Charge transfer with three strictly correlated electrons on 8 sites of a triangular lattice

A finite lattice model has three electrons, at most one per site. Along two unit vectors at 60°, the sites are A (0,0), B (1,0), C (0,1), D (1,1), E (5,0), F (6,0), G (5,1), H (4,2):

  A B       E F
   C D       G
            H

The Coulomb pair energy 60/r is rounded to w = 60, 35, 30, 17, 15, 14, 13, 12, 11, 11, 10 at squared distances r² = 1, 3, 4, 13, 16, 19, 21, 25, 28, 31, 36. For 0 ≤ x ≤ 0.7 the mean occupations are ρ = A x, B 0.2, C 0.2, D 0.1 + x, E 0.4, F 0.4, G 0.7 − x, H 1 − x. A plan is a mixture of configurations (lists of occupied sites) with these means, and V(x) is the least mean repulsion of any plan.

The pair energies are
   B  C  D  E  F  G  H
A 60 60 35 12 10 11 11
B    60 60 15 12 13 14
C       60 13 11 12 13
D          17 13 15 17
E             60 60 35
F                60 30
G                   60

Lower bounds. For a potential u on the sites, let c be the least of repulsion minus summed u over the 56 configurations. Averaging over a plan gives V(x) ≥ c + Σ u_i ρ_i(x), a line of slope u_A + u_D − u_G − u_H. Each u below is optimal at the stated x, and a configuration that attains c is in brackets.
1. At x = 0, u = (0, 5, 3, 9, 73, 68, 99, 73) has c = 51 − 141 = −90 (AFH) and Σuρ = 201.2 − 163x, so V ≥ 111.2 − 163x.
2. At x = 0.7, u = (6, 33, 31, 34, 6, 0, 3, 5) has c = 64 − 46 = 18 (ADE) and Σuρ = 25.7 + 32x, so V ≥ 43.7 + 32x.
3. Lines 1 and 2 cross at x ≈ 0.35, where u = (0, 6, 3, 10, 31, 23, 54, 30) has c = 61 − 64 = −3 (ADG) and Σuρ = 92.2 − 74x, so V ≥ 89.2 − 74x.
4. Lines 1 and 3 cross at x ≈ 0.25, where u = (0, 5, 2, 9, 73, 66, 97, 72) has c = 83 − 170 = −87 (AEG) and Σuρ = 197.8 − 160x, so V ≥ 110.8 − 160x.
5. Lines 2 and 3 cross at x ≈ 0.43, where u = (0, 5, 3, 9, 30, 23, 27, 3) has c = 64 − 39 = 25 (ADE) and Σuρ = 45.6 − 21x, so V ≥ 70.6 − 21x.
6. Lines 1 and 4 cross at x ≈ 0.13, where u = (0, 5, 3, 9, 73, 66, 97, 73) has c = 58 − 146 = −88 (AEH) and Σuρ = 199 − 161x, so V ≥ 111 − 161x.
7. Lines 3 and 4 cross at x ≈ 0.25, where u = (0, 5, 2, 9, 31, 24, 55, 30) has c = 61 − 64 = −3 (ADG) and Σuρ = 92.8 − 76x, so V ≥ 89.8 − 76x.
8. Lines 3 and 5 cross at x ≈ 0.35, where u = (0, 6, 3, 10, 31, 23, 28, 4) has c = 64 − 41 = 23 (ADE) and Σuρ = 48 − 22x, so V ≥ 71 − 22x.
9. Lines 2 and 5 cross at x ≈ 0.51, where u = (3, 30, 28, 34, 7, 0, 4, 6) has c = 64 − 44 = 20 (ADE) and Σuρ = 26.6 + 27x, so V ≥ 46.6 + 27x.
10. Lines 2 and 9 cross at x = 0.58, where u = (3, 30, 28, 34, 6, 0, 3, 5) has c = 64 − 43 = 21 (ADE) and Σuρ = 24.5 + 29x, so V ≥ 45.5 + 29x.

Upper bounds. At both ends, and wherever the highest line changes, a plan attains it:
x = 0: 0.4 EGH + 0.2 BGH + 0.2 CFH + 0.1 DFH + 0.1 FGH costs 0.4·155 + 0.2·87 + 0.2·54 + 0.1·60 + 0.1·150 = 111.2.
Lines 1 and 6, x = 0.2/2 = 0.1: 0.3 EGH + 0.2 BGH + 0.2 DFH + 0.1 AFH + 0.1 CEG + 0.1 CFH costs 0.3·155 + 0.2·87 + 0.2·60 + 0.1·51 + 0.1·85 + 0.1·54 = 94.9.
Lines 6 and 4, x = 0.2: 0.3 DFH + 0.2 BGH + 0.2 CEG + 0.1 AEH + 0.1 AFH + 0.1 EGH costs 0.3·60 + 0.2·87 + 0.2·85 + 0.1·58 + 0.1·51 + 0.1·155 = 78.8.
Lines 4 and 7, x = 21/84 = 0.25: 0.35 DFH + 0.2 BGH + 0.2 CEG + 0.15 AEH + 0.05 AEG + 0.05 AFH costs 0.35·60 + 0.2·87 + 0.2·85 + 0.15·58 + 0.05·83 + 0.05·51 = 70.8.
Lines 7 and 3, x = 0.6/2 = 0.3: 0.3 DFH + 0.2 AEH + 0.2 CEG + 0.1 ADG + 0.1 BFH + 0.1 BGH costs 0.3·60 + 0.2·58 + 0.2·85 + 0.1·61 + 0.1·56 + 0.1·87 = 67.
Lines 3 and 8, x = 18.2/52 = 0.35: 0.25 DFH + 0.2 ADG + 0.15 AEH + 0.15 BFH + 0.1 CEG + 0.1 CEH + 0.05 BEG costs 0.25·60 + 0.2·61 + 0.15·58 + 0.15·56 + 0.1·85 + 0.1·61 + 0.05·88 = 63.3.
Lines 8 and 5, x = 0.4: 0.2 ADG + 0.2 BFH + 0.2 DFH + 0.1 ADE + 0.1 AEH + 0.1 CEG + 0.1 CEH costs 0.2·61 + 0.2·56 + 0.2·60 + 0.1·64 + 0.1·58 + 0.1·85 + 0.1·61 = 62.2.
Lines 5 and 9, x = 24/48 = 0.5: 0.3 ADE + 0.2 ADG + 0.2 BFH + 0.1 CEH + 0.1 CFH + 0.1 DFH costs 0.3·64 + 0.2·61 + 0.2·56 + 0.1·61 + 0.1·54 + 0.1·60 = 60.1.
Lines 9 and 10, x = 1.1/2 = 0.55: 0.4 ADE + 0.2 CFH + 0.15 BFH + 0.1 ADG + 0.05 ADH + 0.05 BDG + 0.05 DFH costs 0.4·64 + 0.2·54 + 0.15·56 + 0.1·61 + 0.05·63 + 0.05·88 + 0.05·60 = 61.45.
Lines 10 and 2, x = 1.8/3 = 0.6: 0.4 ADE + 0.2 CFH + 0.1 ADG + 0.1 ADH + 0.1 BDF + 0.1 BFH costs 0.4·64 + 0.2·54 + 0.1·61 + 0.1·63 + 0.1·85 + 0.1·56 = 62.9.
x = 0.7: 0.3 ADE + 0.2 ADF + 0.2 ADH + 0.1 BCE + 0.1 BDF + 0.1 CFH costs 0.3·64 + 0.2·58 + 0.2·63 + 0.1·88 + 0.1·85 + 0.1·54 = 66.1.
Mixing neighbouring plans attains it in between, so V is exact throughout. Its greatest sag below its end-to-end chord is 25.35, and relative to that the largest gap was 35% with 2 lines, 16% with 3 or 4, 1.4% with 5 to 8 and 0.24% with 9.

At a kink two potentials are optimal, so their difference stops a combination of counts n from fluctuating:
x | slope | in every optimal plan
0.1 | −163 → −161 | n(FG) = 1
0.2 | −161 → −160 | n(CH) = 1
0.25 | −160 → −76 | n(ABCD) = 1
0.3 | −76 → −74 | n(BCD) − n(FG) = 0
0.35 | −74 → −22 | n(GH) = 1
0.4 | −22 → −21 | n(ACF) = 1
0.5 | −21 → 27 | 24n(BCD) + 13n(AH) = 37
0.55 | 27 → 29 | n(EGH) = 1
0.6 | 29 → 32 | n(ABC) = 1
For any bias b between −160 and −76, V(x) − bx is least at x = 0.25.